Temple's inequality for hard-core bosons on a graph of five sites and seven bonds

The bonds ⟨ij⟩ are 1–2, 1–3, 1–4, 2–5, 3–4, 3–5, 4–5. N bosons, at most one to a site, have H = Σ [V nᵢnⱼ − t(bᵢ†bⱼ + bⱼ†bᵢ)]. Enclose the lowest eigenvalue E₀ for
  (a) N = 3; t = 1; V = 4
  (b) N = 3; t = 1; V = 6
  (c) N = 3; t = 3 on 3–4 and 2 elsewhere; V = −1 on 1–2, 2–5, 3–4 and 4 elsewhere

Bounds on energies and overlaps are rounded outwards (lower ones down, upper ones up). Percentages come from the rounded numbers as printed.

(a) No off-diagonal element is positive, so by Perron–Frobenius some ground state is nonnegative and has every symmetry. Up to the site permutations (1 5) and (3 4), the amplitudes (with their weights) are ψ₁ on 11100 (4), ψ₂ on 11001 (1), ψ₃ on 10110 (2), ψ₄ on 10101 (2), ψ₅ on 01110 (1). The weight w counts the configurations that share an amplitude. H is symmetric for the squared norm Σ wψ², and ⟨H⟩ = Σ wψ(Hψ)/Σ wψ². On the amplitudes, H acts as
  (Hψ)₁ = 7ψ₁ − ψ₂ − ψ₄ − ψ₅
  (Hψ)₂ = −4ψ₁ + 8ψ₂
  (Hψ)₃ = 12ψ₃ − 2ψ₄ − ψ₅
  (Hψ)₄ = −2ψ₁ − 2ψ₃ + 7ψ₄
  (Hψ)₅ = −4ψ₁ − 2ψ₃ + 4ψ₅

Delete row and column 5. What is left maps (4, 5, 2, 5) to (18, 24, 14, 23), so none of its levels is below the smallest entry-by-entry ratio of the second vector to the first (Barta). By interlacing, the second level of these equations is at least β = 9/2. Then ⟨(H − E₀)(H − β)⟩ ≥ 0 gives E₀ ≥ ⟨H⟩ − σ²/(β − ⟨H⟩), for a state of variance σ² with ⟨H⟩ < β (Temple), while E₀ ≤ ⟨H⟩.

ψ = (1, 1, 1, 1, 4) has Hψ = (1, 4, 6, 3, 10), and
  ⟨ψ|ψ⟩ = 4 + 1 + 2 + 2 + 16 = 25
  ⟨ψ|Hψ⟩ = 4 + 4 + 12 + 6 + 40 = 66
  ⟨Hψ|Hψ⟩ = 4 + 16 + 72 + 18 + 100 = 210
So ⟨H⟩ = 66/25 = 2.64 and σ² = 210/25 − (66/25)² = 1.4304. In terms of the three sums, Temple's bound is (β⟨ψ|Hψ⟩ − ⟨Hψ|Hψ⟩)/(β⟨ψ|ψ⟩ − ⟨ψ|Hψ⟩), so E₀ ≥ [(9/2)·66 − 210]/[(9/2)·25 − 66] = 58/31 ≥ 1.8709.

ψ = (4, 3, 2, 3, 13) has Hψ = (9, 8, 5, 9, 32), and
  ⟨ψ|ψ⟩ = 64 + 9 + 8 + 18 + 169 = 268
  ⟨ψ|Hψ⟩ = 144 + 24 + 20 + 54 + 416 = 658
  ⟨Hψ|Hψ⟩ = 324 + 64 + 50 + 162 + 1024 = 1624
So ⟨H⟩ = 658/268 = 329/134 ≤ 2.4553 and σ² = 1624/268 − (658/268)² ≈ 0.0316. Then E₀ ≥ [(9/2)·658 − 1624]/[(9/2)·268 − 658] = 1337/548 ≥ 2.4397. This state's squared overlap with the ground state is at least (β − ⟨H⟩)/(β − E₀) (Eckart), and so by the lower bound at least 0.992.

Hence 2.4397 ≤ E₀ ≤ 2.4553, a gap of 1.0% of the trial energy's depth below the best unsymmetrized configuration (at 4). Numerically (uncertified) E₀ ≈ 2.4495, so the lower bound has 63% of the slack.

(b) Now
  (Hψ)₁ = 11ψ₁ − ψ₂ − ψ₄ − ψ₅
  (Hψ)₂ = −4ψ₁ + 12ψ₂
  (Hψ)₃ = 18ψ₃ − 2ψ₄ − ψ₅
  (Hψ)₄ = −2ψ₁ − 2ψ₃ + 11ψ₄
  (Hψ)₅ = −4ψ₁ − 2ψ₃ + 6ψ₅

Delete row and column 5. What is left maps (4, 5, 1, 4) to (35, 44, 10, 34), so β = 17/2.

ψ = (1, 0, 0, 0, 4) has Hψ = (7, −4, −4, −2, 20), and
  ⟨ψ|ψ⟩ = 4 + 16 = 20
  ⟨ψ|Hψ⟩ = 28 + 80 = 108
  ⟨Hψ|Hψ⟩ = 196 + 16 + 32 + 8 + 400 = 652
So ⟨H⟩ = 108/20 = 27/5 = 5.4 and σ² = 652/20 − (108/20)² = 3.44. Then E₀ ≥ [(17/2)·108 − 652]/[(17/2)·20 − 108] = 133/31 ≥ 4.2903.

ψ = (2, 1, 1, 1, 10) has Hψ = (10, 4, 6, 5, 50), and
  ⟨ψ|ψ⟩ = 16 + 1 + 2 + 2 + 100 = 121
  ⟨ψ|Hψ⟩ = 80 + 4 + 12 + 10 + 500 = 606
  ⟨Hψ|Hψ⟩ = 400 + 16 + 72 + 50 + 2500 = 3038
So ⟨H⟩ = 606/121 ≤ 5.0083 and σ² = 3038/121 − (606/121)² ≈ 0.0247. Then E₀ ≥ [(17/2)·606 − 3038]/[(17/2)·121 − 606] = 4226/845 ≥ 5.0011. This state's squared overlap with the ground state is at least 0.997.

Hence 5.0011 ≤ E₀ ≤ 5.0083, a gap of 0.73% of the trial energy's depth below the best unsymmetrized configuration (at 6). Numerically E₀ ≈ 5.00564, so the lower bound has 63% of the slack.

(c) Now
  (Hψ)₁ = −2ψ₂ − 2ψ₄ − 2ψ₅
  (Hψ)₂ = −8ψ₁ − 2ψ₂
  (Hψ)₃ = 7ψ₃ − 4ψ₄ − 2ψ₅
  (Hψ)₄ = −4ψ₁ − 4ψ₃ + 5ψ₄
  (Hψ)₅ = −8ψ₁ − 4ψ₃ − ψ₅

Delete row and column 1. What is left maps (1, 2, 2, 5) to (−2, −4, 2, −13), so β = −13/5.

ψ = (2, 3, 1, 1, 3) has Hψ = (−14, −22, −3, −7, −23), and
  ⟨ψ|ψ⟩ = 16 + 9 + 2 + 2 + 9 = 38
  ⟨ψ|Hψ⟩ = −112 − 66 − 6 − 14 − 69 = −267
  ⟨Hψ|Hψ⟩ = 784 + 484 + 18 + 98 + 529 = 1913
So ⟨H⟩ = −267/38 ≤ −7.0263 and σ² = 1913/38 − (267/38)² ≈ 0.9730. Then E₀ ≥ [−(13/5)·(−267) − 1913]/[−(13/5)·38 + 267] = −6094/841 ≥ −7.2462.

ψ = (9, 14, 3, 4, 14) has Hψ = (−64, −100, −23, −28, −98), and
  ⟨ψ|ψ⟩ = 324 + 196 + 18 + 32 + 196 = 766
  ⟨ψ|Hψ⟩ = −2304 − 1400 − 138 − 224 − 1372 = −5438
  ⟨Hψ|Hψ⟩ = 16384 + 10000 + 1058 + 1568 + 9604 = 38614
So ⟨H⟩ = −5438/766 = −2719/383 ≤ −7.0992 and σ² = 38614/766 − (5438/766)² ≈ 0.0110. Then E₀ ≥ [−(13/5)·(−5438) − 38614]/[−(13/5)·766 + 5438] = −5099/718 ≥ −7.1017. This state's squared overlap with the ground state is at least 0.999.

Hence −7.1017 ≤ E₀ ≤ −7.0992, a gap of 0.049% of the trial energy's depth below the best unsymmetrized configuration (at −2). Numerically E₀ ≈ −7.10004, so the lower bound has 66% of the slack.